A moment bootstrap for the attractive Hubbard model on the square bilayer at n = 1

Spin-½ electrons move on an infinite two-dimensional lattice with sites A and B in each cell. Each cell's bonds, with the far end's cell offset in brackets, are of two types:
  α: A–A(1,0), B–B(1,0), A–A(0,1), B–B(0,1), with t = 1
  β (between the layers): A–B, with t = 0.7
Each site has five bonds.

  H = −Σ_bonds t T_ij + Σ_sites (U/2) q_i²,

with T_ij = Σ_σ (c†_iσ c_jσ + h.c.) and q_i = n_i − 1. Here U = −4. There is n = 1 electron per site, and e is the ground-state energy per site. Which families of operators raise the lower bound on e most?

Bounds on e are rounded outwards (lower ones down, upper ones up). Gaps and percentages come from the rounded bounds.

For any operators O_a, the matrix ⟨O_a† O_b⟩ is positive semidefinite. The expectation values (moments) of a ground state averaged over the symmetries of H, particle–hole included, obey this. So the least energy of all symmetric moments that do, and that have the given density, is a lower bound, which a sum of squares certifies. Sites are named by position, so B10 is site B of cell (1,0). The equation of motion
  [c↑(A11), H] = −[c↑(A01) + c↑(A10) + c↑(A12) + c↑(A21)] − 4(n↓(A11) − ½) c↑(A11) − 0.7 c↑(B11)
suggests which O to try.

Positive density matrices on single bonds, kept throughout, give e ≥ −5.8053. At that optimum the amplitudes g = ⟨c†_i↑ c_j↑⟩ around a site have Σg² = 5 × 0.489² ≈ 1.196, above Pauli's limit ⟨n↑⟩(1 − ⟨n↑⟩) = 0.500 × 0.500 ≈ 0.250. Operators are taken from windows: those of radius 0 to 2, counted in bonds, around the sites A00 A01 A10 hold 3, 13 and 31 sites. Taking as O every c_i and c†_i in the largest window gives −3.7514. That optimum has Σg² = 4 × 0.2037² + 0.1491² ≈ 0.188. The site is empty, spin up, spin down or doubly occupied with probabilities 0.47832, 0.02168, 0.02168 and 0.47832, for which Cauchy–Schwarz allows 0.02168(√0.47832 + √0.47832)² ≈ 0.041, so no state has these moments. Adding b_iσ = (2n_i,−σ − 1)c_iσ gives −3.1409. With windows of radius 0, 1 and 2 this bound is −4.6674, −3.2039 and −3.1409.

Upper bounds come from trial states. Uncorrelated sites, filled at random so as to minimize just the on-site terms, have energy −2. A BCS state (on-site pair amplitudes up to 0.33) gives e ≤ −2.8740. Separate strips holding 4/5 of the bonds, in matrix-product states of bond dimension 50, give e ≤ −2.7284. A gap is the distance from a lower bound to −2.8740, relative to the energy −2 + 2.8740 = 0.8740 gained over the uncorrelated sites.

Each round now tries every remaining family and keeps the best. One-site operators fill the window of radius 2, and the others that of radius 1, which has 17 bonds. Here a pair i, j is a bond; l is two bonds from i; S is the spin. Adjoints and all spin components are included. The 4-site ρ is the density matrix of the sites A00 B00 A01 B01. A ground state also has ⟨[H, O]⟩ = 0, which is tried for number-conserving O of low degree whose equation needs no new moments. Trials above a size limit were skipped. Each entry is the rise of the rounded lower bound, in percent of the distance 0.2669 from −3.1409 to the upper bound, and 0 stands for anything under 0.05.
family | new moments at first | round 1 | round 2 | round 3 | round 4 | round 5 | round 6
{n_i, n_i², S_i, c†_i c_j} | 188 | 0 | 0 | 0 | 0 | 0.2 | kept
{c_i c_i, c_i c_j} | 71 | 0 | 0 | 0 | 0 | 0 | 0
q_i c_j | 96 | 5.6 | 1.9 | 1.5 | 1.2 | kept | kept
S_i c_j | 128 | 5.4 | 4.6 | 3.3 | kept | kept | kept
c†_i c_j c_j | 95 | 1.6 | 0.8 | 0.9 | 0.7 | not tried | not tried
S_i b_j | 128 | 6.2 | kept | kept | kept | kept | kept
q_i b_j | 96 | 4.3 | 0.6 | 0.5 | 0.7 | not tried | not tried
c†_i c_l | 250 | 0 | 0 | 0 | 0 | 0 | not tried
S_i c_l | 325 | 2.2 | 6.1 | kept | kept | kept | kept
S_i S_l | 172 | 0 | 0 | 0 | 0 | 0 | not tried
4-site ρ | 160 | 0 | 0.1 | 0 | 0 | 0 | not tried
⟨[H, O]⟩ = 0 | 0 | no equations | no equations | no equations | no equations | no equations | 0.1
Once S_i b_j is in, the gain from S_i c_l grows from 2.2% to 6.1%. Most of what q_i b_j offered in round 1 is also supplied by S_i b_j.

In the ladder each row adds to those above it. The last columns are some uncertified means at one optimum. Sums and limits use their unrounded values.
added | moments | largest matrix | seconds for this solve alone | lower bound | gap | q_i² | T_ij on α | T_ij on β | S_i·S_j on α | S_i·S_j on β | Σg² | its Cauchy–Schwarz limit
bonds only | 13 | 4 | <0.1 | −5.8053 | 335% | 0.604 | 1.956 | 1.956 | −0.297 | −0.297 | 1.196 | 0.239
c_i | 23 | 31 | <0.1 | −3.7514 | 100% | 0.957 | 0.815 | 0.596 | −0.033 | −0.024 | 0.188 | 0.041
b_i | 46 | 62 | <0.1 | −3.1409 | 31% | 0.769 | 0.714 | 0.495 | −0.079 | −0.061 | 0.143 | 0.177
S_i b_j | 174 | 96 | 0.1 | −3.1243 | 29% | 0.757 | 0.715 | 0.512 | −0.047 | −0.037 | 0.144 | 0.184
S_i c_l | 692 | 156 | 1 | −3.1081 | 27% | 0.756 | 0.706 | 0.526 | −0.034 | −0.013 | 0.142 | 0.184
S_i c_j | 1055 | 190 | 2 | −3.0992 | 26% | 0.749 | 0.707 | 0.537 | −0.032 | −0.018 | 0.143 | 0.188
q_i c_j | 1344 | 224 | 4 | −3.0961 | 25% | 0.748 | 0.706 | 0.536 | −0.032 | −0.018 | 0.143 | 0.189
{n_i, n_i², S_i, c†_i c_j} | 1509 | 224 | 5 | −3.0955 | 25% | 0.748 | 0.706 | 0.536 | −0.032 | −0.018 | 0.143 | 0.189
⟨[H, O]⟩ = 0 | 1509 | 224 | 5 | −3.0952 | 25% | 0.741 | 0.712 | 0.539 | −0.033 | −0.018 | 0.145 | 0.192
A spin with five neighbours has Σ_j S_i·S_j ≥ −1.75. In the row 'c_i', a site holds a spin with probability 0.043, which allows −0.075, yet the sum is −0.154. The later rows respect this to 0.01.

From the bound −3.0952 after round 6, leaving out c_i costs 0.2136; b_i costs 0.0803; S_i c_l costs 0.0108; S_i b_j costs 0.0106; S_i c_j costs 0.0070; q_i c_j costs 0.0035; {n_i, n_i², S_i, c†_i c_j} costs 0.0009; ⟨[H, O]⟩ = 0 costs 0.0003.

The gap 0.2212 of the best bound splits among the terms of H by the difference of their uncertified means:
term | coefficient per site | mean in the bound | in the best trial state | part of the gap
q_i² | −2 | 0.7414 | 0.7186 | 0.046
T_ij on α bonds | −2 | 0.7119 | 0.6417 | 0.140
T_ij on β bonds | −0.35 | 0.5390 | 0.4382 | 0.035

Result: −3.0952 ≤ e ≤ −2.8740, a gap of 25%.